Is the ground state in a magnetic field rotationally symmetric?

(a) A particle in the plane has H = −∇² − BL + B²r²/4 + v, with L its angular momentum, B = 6 and v = r⁴/4 − 2r². Let E(m) be its lowest energy with L = m. Without a field the ground state has m = 0. Prove or refute that it still has.
(b) As in (a), with v = r⁴ − 2r².
(c) As in (a), with v = 4r⁴ − 2r².

Bounds are rounded outwards (lower ones down, upper ones up). Differences and percentages come from the rounded numbers as printed.

(a) For ψ = rᵐe^(imθ)f(r) with m ≥ 0, f is a radial function in 2m + 2 dimensions with V = v + B²r²/4 − mB, and E(−m) = E(m) + 2mB.

For m = 5, V = r⁴/4 + 7r² − 30. The state f = e^(−ar²/2) has ⟨rⁿ⁺²⟩/⟨rⁿ⟩ = (n + 12)/(2a), and kinetic energy 6a. So ⟨H⟩ = 6a + 21/(2a²) + 42/a − 30, which has a minimum near a = 2.87, and a = 3 gives E(5) ≤ 18 + 7/6 + 14 − 30 = 19/6 < 3.17.

For m = 0, V = r⁴/4 + 7r². For real W(r), integrating ‖ψ′ + Wψ‖² by parts gives H = A†A + U, with A = d/dr + W and U = V + div W − W², where div W = W′ + W/r (it is enough to treat ψ that vanish near r = 0). As A†A ≥ 0, E(0) ≥ inf U, and a number lies under U if the difference can be written with no negative term. With W = ar, U = r⁴/4 + (7 − a²)r² + 2a, and inf U is largest near a = 2.68. For W = 8r/3,
  div W = 16/3 and W² = 64r²/9
  U = r⁴/4 − r²/9 + 16/3
  U − 431/81 = r⁴/4 − r²/9 + 1/81 = (1/4)(r² − 2/9)² ≥ 0
so E(0) ≥ 431/81 > 5.32.

So the claim is false. Uncertified, the levels for m = 0 to 5 are 5.361, 4.789, 4.281, 3.836, 3.451 and 3.126. The proved E(0) − E(5) ≥ 5.32 − 3.17 = 2.15 is 96% of the numerical difference.

(b) For m = 2, V = r⁴ + 7r² − 12. The state f = e^(−ar²/2) has ⟨rⁿ⁺²⟩/⟨rⁿ⟩ = (n + 6)/(2a), and kinetic energy 3a. So ⟨H⟩ = 3a + 12/a² + 21/a − 12, which has a minimum near a = 3.10, and a = 3 gives E(2) ≤ 9 + 4/3 + 7 − 12 = 16/3 < 5.334.

For m = 0, V = r⁴ + 7r². With W = ar, U = r⁴ + (7 − a²)r² + 2a, and inf U is largest near a = 2.78. For W = 11r/4,
  div W = 11/2 and W² = 121r²/16
  U = r⁴ − 9r²/16 + 11/2
  U − 65/12 = r⁴ − 9r²/16 + 1/12 = (r² − 9/32)² + 13/3072 ≥ 0
so E(0) ≥ 65/12 > 5.416.

So the claim is false. Uncertified, the levels for m = 0 to 4 are 5.5493, 5.3277, 5.3133, 5.4890 and 5.8409. The proved E(0) − E(2) ≥ 5.416 − 5.334 = 0.082 is 35% of the numerical difference.

(c) For m = 0, V = 4r⁴ + 7r². The state ψ = e^(−ar²/2) has ⟨rⁿ⁺²⟩/⟨rⁿ⟩ = (n + 2)/(2a), and kinetic energy a. So ⟨H⟩ = a + 8/a² + 7/a, which has a minimum near a = 3.42, and a = 7/2 gives E(0) ≤ 7/2 + 32/49 + 2 = 603/98 < 6.154.

For m = 1, V = 4r⁴ + 7r² − 6. For real W(r), integrating ‖f′ + Wf‖² by parts gives H = A†A + U, with A = d/dr + W and U = V + div W − W², where div W = W′ + 3W/r (it is enough to treat f that vanish near r = 0). As A†A ≥ 0, E(1) ≥ inf U, and a number lies under U if the difference can be written with no negative term. With W = ar, U = 4r⁴ + (7 − a²)r² + 4a − 6, and inf U is largest near a = 3.42. For W = 7r/2,
  div W = 14 and W² = 49r²/4
  U = 4r⁴ − 21r²/4 + 8
  U − 25/4 = 4r⁴ − 21r²/4 + 7/4 = 4(r² − 21/32)² + 7/256 ≥ 0
so E(1) ≥ 25/4 = 6.25.

With the same W, each further unit of m adds 2W/r − B = 1 to U. So the bound holds for every m ≥ 1, and the claim is true here.

Uncertified, the levels for m = 0 to 2 are 6.1364, 6.9065 and 8.1956. The proved E(1) − E(0) ≥ 6.25 − 6.154 = 0.096 is 12% of the numerical difference.